Weighted cluster bounds for the spinless t–V model on a chain with hexagons and five sites per cell at n = 1/2

Spinless fermions move on an infinite one-dimensional lattice with sites A, B, C, D and E in each cell. Each cell's bonds, with the far end's cell offset in brackets, are of four types:
  α: A–B, D–A(1)
  β: B–C, D–E
  γ: C–E
  δ: B–B(1), D–D(1)
Coordination numbers are 2 for A, C and E, and 4 for B and D.

  H = Σ_bonds [−t T_ij + V q_i q_j],

with T_ij = c†_i c_j + h.c. and q_i = n_i − ½. Here t = 1 and V = 6. There are n = 1/2 fermions per site, or 5/2 per cell, and e is the ground-state energy per site. How well do clusters of 2 to 14 sites bound e from below?

Bounds are rounded outwards (lower ones down, upper ones up), and a tiny safety margin can shift even round values. Unless stated otherwise, gaps and percentages come from the printed numbers.

Single bonds. First write H as a sum of two-site operators h.
  α, 2 per cell (1 = A, 2 = B): h = −T_12 + 6 q_1 q_2. With N = 0 to 2 fermions the lowest levels are 1.5, −2.5 and 1.5.
  β, 2 per cell (1 = B, 2 = C): the same h as α.
  γ, 1 per cell (1 = C, 2 = E): the same h as α.
  δ, 2 per cell (1 = B, 2 = B): the same h as α.
The minima add, so e ≥ [2 × (−2.5) + 2 × (−2.5) − 2.5 + 2 × (−2.5)]/5 = −3.5000.

Upper bounds come from trial states. Uncorrelated sites, filled at random, have energy 0. A Hartree–Fock state in a doubled cell (densities that differ by up to 0.97 on equivalent sites) gives e ≤ −2.21955. A matrix-product state of bond dimension 16 gives e ≤ −2.22017. A gap is the distance from a lower bound to −2.22017, relative to the energy 2.22017 gained over the uncorrelated sites.

Anderson's clusters. Averaging a ground state over the lattice's symmetries keeps its energy and gives equivalent terms equal means. The equivalent sites are B ~ D and C ~ E. So if a cluster operator h has the same total coefficient, for each type of term, as one cell of H, then 5e = ⟨h⟩, which is at least the lowest level λ of h over all sectors of particle number. Particle–hole symmetry makes a chemical potential unnecessary. A cluster's means refer to the lowest state of h, or to a mixture if there are several. Several clusters (I, II, …) may share h, and then their λ add. In equal sharing, each of them counts once for every symmetric copy that it has per cell. The table gives the lower bound on e when each total is shared equally, and when the shares are optimized. Sites are named by position, so B1 is site B of cell 1.
row | sites | shape | bonds | largest sector | equal weights | optimized | gap | seconds
(a) | A0 B0 C0; B0 C0 E0; B0 C0 B1 | path; path; path | 1α 1β; 1β 1γ; 1β 1δ | 3 | −2.71669 | −2.70001 | 22% | <0.1
(b) | B0 C0 E0; B0 A1 B1 | path; path | 1β 1γ; 1α 1δ | 3 | −2.54724 | −2.54724 | 15% | <0.1
(c) | A0 B0 C0 E0; B0 C0 E0 B1 | path; path | 1α 1β 1γ; 1β 1γ 1δ | 6 | −2.70001 | −2.70001 | 22% | <0.1
(d) | B0 C0 E0 A1 B1 | path | 1α 1β 1γ 1δ | 10 | −2.42326 | −2.42326 | 9.1% | <0.1
(e) | A0 B0 C0 E0 B1 | tree | 1α 1β 1γ 1δ | 10 | −2.31436 | −2.31436 | 4.2% | <0.1
(f) | B0 C0 D0 E0 A1 B1 | 6-ring | 2α 2β 1γ 1δ | 20 | −2.41676 | −2.37833 | 7.1% | <0.1
(g) | A0 B0 C0 D0 E0 A1 B1 | 6-ring, one dangling site | 3α 2β 1γ 1δ | 35 | −2.33614 | −2.29056 | 3.2% | <0.1
(h) | B0 D0 A1 B1 C1 E1 B2 | tree | 2α 1β 1γ 2δ | 35 | −2.30825 | −2.25529 | 1.6% | <0.1
(i) | D0 A1 B1 C1 D1 E1 A2 B2 | three 6-rings | 4α 2β 1γ 2δ | 70 | −2.29544 | −2.28060 | 2.7% | <0.1
(j) | B0 C0 D0 E0 A1 B1 C1 B2 | 6-ring, two dangling sites | 2α 3β 1γ 2δ | 70 | −2.28794 | −2.25256 | 1.5% | 0.1
(k) | B0 C0 D0 E0 A1 B1 C1 D1 E1 | two 6-rings | 2α 4β 2γ 2δ | 126 | −2.28525 | −2.27724 | 2.6% | <0.1
(l) | B0 D0 A1 B1 C1 D1 E1 A2 B2 | three 6-rings, one dangling site | 4α 2β 1γ 3δ | 126 | −2.26638 | −2.23588 | 0.71% | 0.3
(m) | D0 E0 A1 B1 C1 D1 E1 A2 B2 C2 | three 6-rings, two dangling sites | 4α 4β 1γ 2δ | 252 | −2.29624 | −2.26754 | 2.1% | 0.2
(n) | B0 D0 A1 B1 C1 D1 E1 A2 B2 D2 | three 6-rings, two dangling sites | 4α 2β 1γ 4δ | 252 | −2.26187 | −2.23085 | 0.48% | 0.2
(o) | A0 B0 C0 D0 E0 A1 B1 C1 D1 E1 A2 B2 | four 6-rings, one dangling site | 5α 4β 2γ 3δ | 924 | −2.25187 | −2.22825 | 0.36% | 2
(p) | D0 A1 B1 C1 D1 E1 A2 B2 C2 D2 E2 B3 | four 6-rings, one dangling site | 4α 4β 2γ 4δ | 924 | −2.25327 | −2.22668 | 0.29% | 1
(q) | B0 C0 D0 E0 A1 B1 C1 D1 E1 A2 B2 C2 D2 E2 | five 6-rings | 4α 6β 3γ 4δ | 3432 | −2.24665 | −2.22489 | 0.21% | 5
(r) | B0 D0 A1 B1 C1 D1 E1 A2 B2 C2 D2 E2 A3 B3 | six 6-rings, one dangling site | 6α 4β 2γ 5δ | 3432 | −2.24655 | −2.22163 | 0.066% | 15
With equal weights (c), (f), (g) and (m) each lose to some smaller cluster. Optimized, (l) with 9 sites beats every equal-weight row. At equal size, optimized (h) beats (g) and (j) beats (i) despite having fewer bonds.

Number the sites as listed, from 1. Row (a) has bonds α 12, β 23 in I, β 12, γ 23 in II and β 12, δ 13 in III. Its optimized weights round to
  h on I = −2 T_12 − 0.8 T_23 + 12 q_1 q_2 + 4.8 q_2 q_3.
  h on II = −0.4 T_12 − T_23 + 2.4 q_1 q_2 + 6 q_2 q_3.
  h on III = −0.8 T_12 − 2 T_13 + 4.8 q_1 q_2 + 12 q_1 q_3.
With 0, 1, 2, … fermions the lowest levels are about 4.20, −5.400, −5.400, 4.20 on I; 2.10, −2.700, −2.700, 2.10 on II; 4.20, −5.400, −5.400, 4.20 on III. The proved minima give e ≥ [−5.40001 − 2.70001 − 5.40001]/5 ≥ −2.70001.

Row (f) has bonds α 35 56, β 12 34, γ 24, δ 16. Its optimized weights round to
  h = −0.83 T_35 − 1.17 T_56 − 1.68 T_12 − 0.32 T_34 − T_24 − 2 T_16 + q_3 q_5 + 11 q_5 q_6 + 10.45 q_1 q_2 + 1.55 q_3 q_4 + 6 q_2 q_4 + 12 q_1 q_6.
The levels are about 10.50, −3.21, −10.39, −11.892, −10.39, −3.21, 10.50. The proved minimum gives e ≥ −11.89164/5 ≥ −2.37833.

Row (l) has bonds α 23 34 68 89, β 45 67, γ 57, δ 14 26 49. In its certificate, h is the sum over rows of the coefficient times the average of the operators.
operators | equal share | mean at equal shares (uncertified) | optimized coefficient, rounded
T_ij on α bonds, total −2:
  T_23 | 1/4 | 0.29 | −0.61
  T_34 | 1/4 | 0.12 | −0.75
  T_68 | 1/4 | 0.15 | −0.14
  T_89 | 1/4 | 0.29 | −0.5
T_ij on β bonds, total −2:
  T_45 | 1/2 | 0.22 | −1.5
  T_67 | 1/2 | 0.29 | −0.5
T_ij on δ bonds, total −2:
  T_14 | 1/3 | 0.21 | −1.14
  T_26 | 1/3 | 0.21 | −0.15
  T_49 | 1/3 | 0.16 | −0.71
q_i q_j on α bonds, total 12:
  q_2 q_3 | 1/4 | −0.24 | −1.45
  q_3 q_4 | 1/4 | −0.22 | 13.15
  q_6 q_8 | 1/4 | −0.22 | 2.2
  q_8 q_9 | 1/4 | −0.24 | −1.9
q_i q_j on β bonds, total 12:
  q_4 q_5 | 1/2 | −0.23 | 8.06
  q_6 q_7 | 1/2 | −0.23 | 3.94
q_i q_j on δ bonds, total 12:
  q_1 q_4 | 1/3 | −0.24 | 0.54
  q_2 q_6 | 1/3 | −0.23 | 1.7
  q_4 q_9 | 1/3 | −0.23 | 9.76
The terms that leave no choice add −T_57 + 6 q_5 q_7.
The levels are about 10.50, −5.68, −10.90, −11.175, −11.180, −11.180, −11.175, −10.90, −5.68, 10.50. The proved minimum gives e ≥ −11.17952/5 ≥ −2.23591. A separate certificate, not shown, has less rounded coefficients, and its own minimum over all particle numbers gives −2.23588. Equal weights let ⟨T_89⟩ exceed ⟨T_34⟩ by 0.17, and the optimum brings both to about 0.18.

Reweighting (l) gains 0.03050, or 66% of its gap at equal weights. By the unrounded bounds of separate runs, reweighting only q_i q_j gives 73% of that gain and only T_ij gives 27%.

The gap 0.01571 of (l) splits among the terms of H by the difference of their uncertified means:
term | coefficient per site | mean in the bound | in the best trial state | part of the gap
T_ij on α bonds | −0.4 | 0.17921 | 0.16594 | 0.00531
T_ij on β bonds | −0.4 | 0.19261 | 0.15874 | 0.01355
T_ij on γ bonds | −0.2 | 0.32578 | 0.31525 | 0.00211
T_ij on δ bonds | −0.4 | 0.14635 | 0.10902 | 0.01493
q_i q_j on α bonds | 2.4 | −0.23613 | −0.24017 | −0.00970
q_i q_j on β bonds | 2.4 | −0.22736 | −0.23102 | −0.00878
q_i q_j on γ bonds | 1.2 | −0.24029 | −0.24346 | −0.00380
q_i q_j on δ bonds | 2.4 | −0.23448 | −0.23360 | 0.00211
These approximate parts add up to 0.01573.

Result: −2.22163 ≤ e ≤ −2.22017, a gap of 0.066%. The lower bound comes from row (r), by a separate certificate that is not shown.